Building Bazley's bound for ¹Σ⁺, ³Σ⁺ and ³Π in CHeH⁷⁺ (line with spacings R and 2R, R = 0.8 bohr)

Two electrons move in the continuum around fixed nuclei: H, C and He lie on a line in that order, with spacings R and 2R, where R = 0.8. In atomic units Ĥ = h₁ + h₂ + 1/r₁₂, with h = −∇²/2 − 1/r_H − 6/r_C − 2/r_He. Energies omit the nuclear repulsion, 6/0.8 + 12/1.6 + 2/2.4 ≈ 15.833. The point group is C∞v, of whose rotations about the z axis only multiples of 45° are used to sort the states. In each of the sectors ¹Σ⁺ (totally symmetric), ³Σ⁺ and ³Π (transforming like x), the levels are E₀ ≤ E₁ ≤ …, with each multiplet counted once. Which configurations carry the lower bound on E₀?

Bounds are rounded outwards (lower ones down, upper ones up). Gaps and percentages come from the printed numbers.

The states of h below −3.28 are counted by the eigenvalues above 1 of its Birman–Schwinger kernel. Expanding that in 1518 Sturmians, with a bound on the rest, shows that eigenvalue number 15 is at most 0.961, so there are only 14: 6×σ + 3×π + δ. Gaussian orbitals |i⟩ approximate those, and 6×σ + 3×π + δ more, marked °, allow for correlation. Bounds on their residuals prove h ≥ Σ eᵢ|i⟩⟨i| − 3.28(1 − P), where P projects on all 28. These are the main ones used below, with their radius about the centre of charge, their mean inverse distance from each kind of centre (which shows where they sit) and their e:

orbital | √⟨r²⟩ | ⟨1/r_H⟩ | ⟨1/r_C⟩ | ⟨1/r_He⟩ | e
1σ | 0.395 | 1.26 | 6.00 | 0.62 | −20.506
2σ | 0.961 | 1.56 | 1.49 | 0.78 | −7.397
3σ | 1.09 | 1.09 | 1.46 | 0.92 | −6.970
1π | 0.893 | 1.01 | 1.58 | 0.59 | −6.671
4σ | 1.4 | 0.60 | 0.98 | 1.83 | −5.400
2π | 1.5 | 0.68 | 0.79 | 0.76 | −4.011
5σ | 1.6 | 0.92 | 0.85 | 0.59 | −3.828
3π | 1.9 | 0.68 | 0.80 | 0.44 | −3.448
6σ | 2.1 | 0.82 | 0.80 | 0.38 | −3.441
7σ° | 1.2 | 1.52 | 1.14 | 1.94 | −2.638
8σ° | 1.6 | 0.61 | 1.04 | 2.05 | −2.024
4π° | 1.5 | 0.99 | 1.23 | 0.55 | −1.696
5π° | 1.2 | 0.97 | 1.60 | 0.60 | −0.872
10σ° | 1.5 | 1.17 | 1.60 | 0.50 | −0.865
6π° | 0.63 | 1.19 | 4.02 | 0.62 | 6.116
12σ° | 0.61 | 1.39 | 8.88 | 0.63 | 11.773

Without repulsion a configuration has its bare energy, the sum of its e. A state with an electron outside P is only known to lie above −20.506 − 3.28 = −23.786, a ceiling on every bound from these orbitals. Bazley's projection restores part of the repulsion: by Cauchy–Schwarz, 1/r₁₂ is at least the operator that is (Q r₁₂ Q)⁻¹ on a set Q of configurations and 0 elsewhere, so that replacement lowers every level. A bound is set either by an eigenvalue of the matrix inside Q or by something left outside. Q starts from the lowest configuration. Each later step adds the lowest one outside if that holds the bound down, and otherwise the one that gains most at that step. The first few give a certificate: with their bare energies D on a diagonal and a rounded matrix M ≥ Q r₁₂ Q, completing squares in D + M⁻¹ − x leaves as many negative ones as there are eigenvalues below x. That is done with the exact M⁻¹ and shown rounded, without terms under 0.0005, and rounding M and x can leave it a little below the table's row for the same configurations. The conclusions use each table's last row, and not these short certificates.

¹Σ⁺ has 12·13/2 (σ⊗σ) + 6·7/2 (π⊗π) + 2·3/2 (δ⊗δ) = 102 configurations. From above, 128 correlated Gaussians give −37.4102, which leaves 3.6018 to recover from bare (1σ)².

added to Q | its bare energy | bound set by | E₀ ≥ | recovered
(1σ)² | −20.506 − 20.506 = −41.012 | Q's matrix | −38.270 | 76.1%
1σ 3σ | −20.506 − 6.970 = −27.476 | Q's matrix | −38.199 | 78.1%
1σ 12σ° | −20.506 + 11.773 = −8.733 | Q's matrix | −38.122 | 80.2%
1σ 10σ° | −20.506 − 0.865 = −21.371 | Q's matrix | −38.088 | 81.2%
1σ 6σ | −20.506 − 3.441 = −23.947 | Q's matrix | −38.039 | 82.5%
1σ 4σ | −20.506 − 5.400 = −25.906 | Q's matrix | −37.996 | 83.7%
1σ 8σ° | −20.506 − 2.024 = −22.530 | Q's matrix | −37.954 | 84.9%
all 102 |  | Q's matrix | −37.692 | 92.2%

For the first three, with x = −38.134:

rows of M | rows of M⁻¹, to four decimals | diagonal of D + M⁻¹ − x
0.366  −0.102  −0.063 | 2.8927  0.3060  0.4366 | 0.0147
−0.102  1.057  −0.065 | 0.3060  0.9867  0.1802 | 11.6447
−0.063  −0.065  0.463 | 0.4366  0.1802  2.2445 | 31.6455

The quadratic form is about 31.646(v₃ + 0.014v₁ + 0.006v₂)² + 11.644(v₂ + 0.026v₁)² + 0.0007v₁². Outside Q nothing is below 1σ 2σ at −27.903, so E₀ ≥ −38.134, against the table's −38.122.

³Σ⁺ has 12·11/2 (σ⊗σ) + 6·5/2 (π⊗π) + 2·1/2 (δ⊗δ) = 82 configurations. From above, 256 correlated Gaussians give −26.6735, which leaves 1.2295 to recover from bare 1σ 2σ.

added to Q | its bare energy | bound set by | E₀ ≥ | recovered
1σ 2σ | −20.506 − 7.397 = −27.903 | 1σ 3σ | −27.476 | 34.7%
1σ 3σ | −20.506 − 6.970 = −27.476 | Q's matrix | −26.818 | 88.2%
1σ 4σ | −20.506 − 5.400 = −25.906 | Q's matrix | −26.789 | 90.6%
1σ 5σ | −20.506 − 3.828 = −24.334 | Q's matrix | −26.772 | 92.0%
2σ 3σ | −7.397 − 6.970 = −14.367 | Q's matrix | −26.765 | 92.6%
1σ 8σ° | −20.506 − 2.024 = −22.530 | Q's matrix | −26.757 | 93.2%
1σ 7σ° | −20.506 − 2.638 = −23.144 | Q's matrix | −26.750 | 93.8%
all 82 |  | Q's matrix | −26.688 | 98.8%

For the first three, with x = −26.79:

rows of M | rows of M⁻¹, to four decimals | diagonal of D + M⁻¹ − x
0.905  −0.088  0.220 | 1.1505  0.0596  −0.1635 | 0.0375
−0.088  1.071  −0.229 | 0.0596  0.9691  0.1425 | 0.2831
0.220  −0.229  1.465 | −0.1635  0.1425  0.7294 | 1.6134

The quadratic form is about 1.613(v₃ − 0.101v₁ + 0.088v₂)² + 0.270(v₂ + 0.274v₁)² + 0.0007v₁². Outside Q nothing is below 1σ 5σ at −24.334, so E₀ ≥ −26.79, against the table's −26.789.

³Π has 12·6 (σ⊗π) + 6·2 (π⊗δ) = 84 configurations. From above, 256 correlated Gaussians give −25.8222, which leaves 1.3548 to recover from bare 1σ 1π.

added to Q | its bare energy | bound set by | E₀ ≥ | recovered
1σ 1π | −20.506 − 6.671 = −27.177 | Q's matrix | −26.002 | 86.7%
1σ 3π | −20.506 − 3.448 = −23.954 | Q's matrix | −25.965 | 89.5%
1σ 4π° | −20.506 − 1.696 = −22.202 | Q's matrix | −25.936 | 91.6%
1σ 6π° | −20.506 + 6.116 = −14.390 | Q's matrix | −25.924 | 92.5%
1σ 2π | −20.506 − 4.011 = −24.517 | Q's matrix | −25.913 | 93.3%
1σ 5π° | −20.506 − 0.872 = −21.378 | Q's matrix | −25.905 | 93.9%
3σ 1π | −6.970 − 6.671 = −13.641 | Q's matrix | −25.897 | 94.5%
all 84 |  | Q's matrix | −25.841 | 98.6%

For the first three, with x = −25.938:

rows of M | rows of M⁻¹, to four decimals | diagonal of D + M⁻¹ − x
0.852  −0.241  −0.132 | 1.2640  0.2149  0.1903 | 0.0250
−0.241  1.741  −0.365 | 0.2149  0.6472  0.2053 | 2.6312
−0.132  −0.365  1.289 | 0.1903  0.2053  0.8534 | 4.5894

The quadratic form is about 4.589(v₃ + 0.041v₁ + 0.045v₂)² + 2.622(v₂ + 0.079v₁)² + 0.0008v₁². Outside Q nothing is below 1σ 2π at −24.517, so E₀ ≥ −25.938, against the table's −25.936.

Taking out of the full Q every configuration with an orbital of one symmetry lowers the bounds by:

orbitals | ¹Σ⁺ | ³Σ⁺ | ³Π
σ | 3.320 (to bare (1σ)²) | 1.215 (to bare 1σ 2σ) | 1.336 (to bare 1σ 1π)
π | 0.106 | 0.011 | 1.336 (to bare 1σ 1π)
δ | 0.002 | under 0.001 | 0.014

The full bounds took 6.1 s. In the vector that attains each (uncertified), the slack comes from the projected repulsion and from replacing h by e. Those two parts reach from the unrounded bound up to that vector's own true energy, and so need not add up to the gap to the Gaussians' upper bound. That gap is also given relative to the ionization energy (the ion's ground energy, from a separate trial function, less this level's upper bound: −20.502 + 37.410 = 16.908 for ¹Σ⁺, −20.502 + 26.673 = 6.171 for ³Σ⁺, −20.502 + 25.822 = 5.320 for ³Π).

sector | leading weights | true − projected repulsion | ⟨h₁ + h₂⟩ − bare | gap
¹Σ⁺ | (1σ)² 0.995, 1σ 3σ 0.0024 | 3.5121 − 3.2289 = 0.2832 | 0.0157 | 0.2818 (1.7%)
³Σ⁺ | 1σ 2σ 0.832, 1σ 3σ 0.134, 1σ 4σ 0.027 | 1.0859 − 1.0774 = 0.0085 | 0.0089 | 0.0145 (0.23%)
³Π | 1σ 1π 0.983, 1σ 3π 0.010, 1σ 2π 0.0026 | 1.2872 − 1.2744 = 0.0128 | 0.0078 | 0.0188 (0.35%)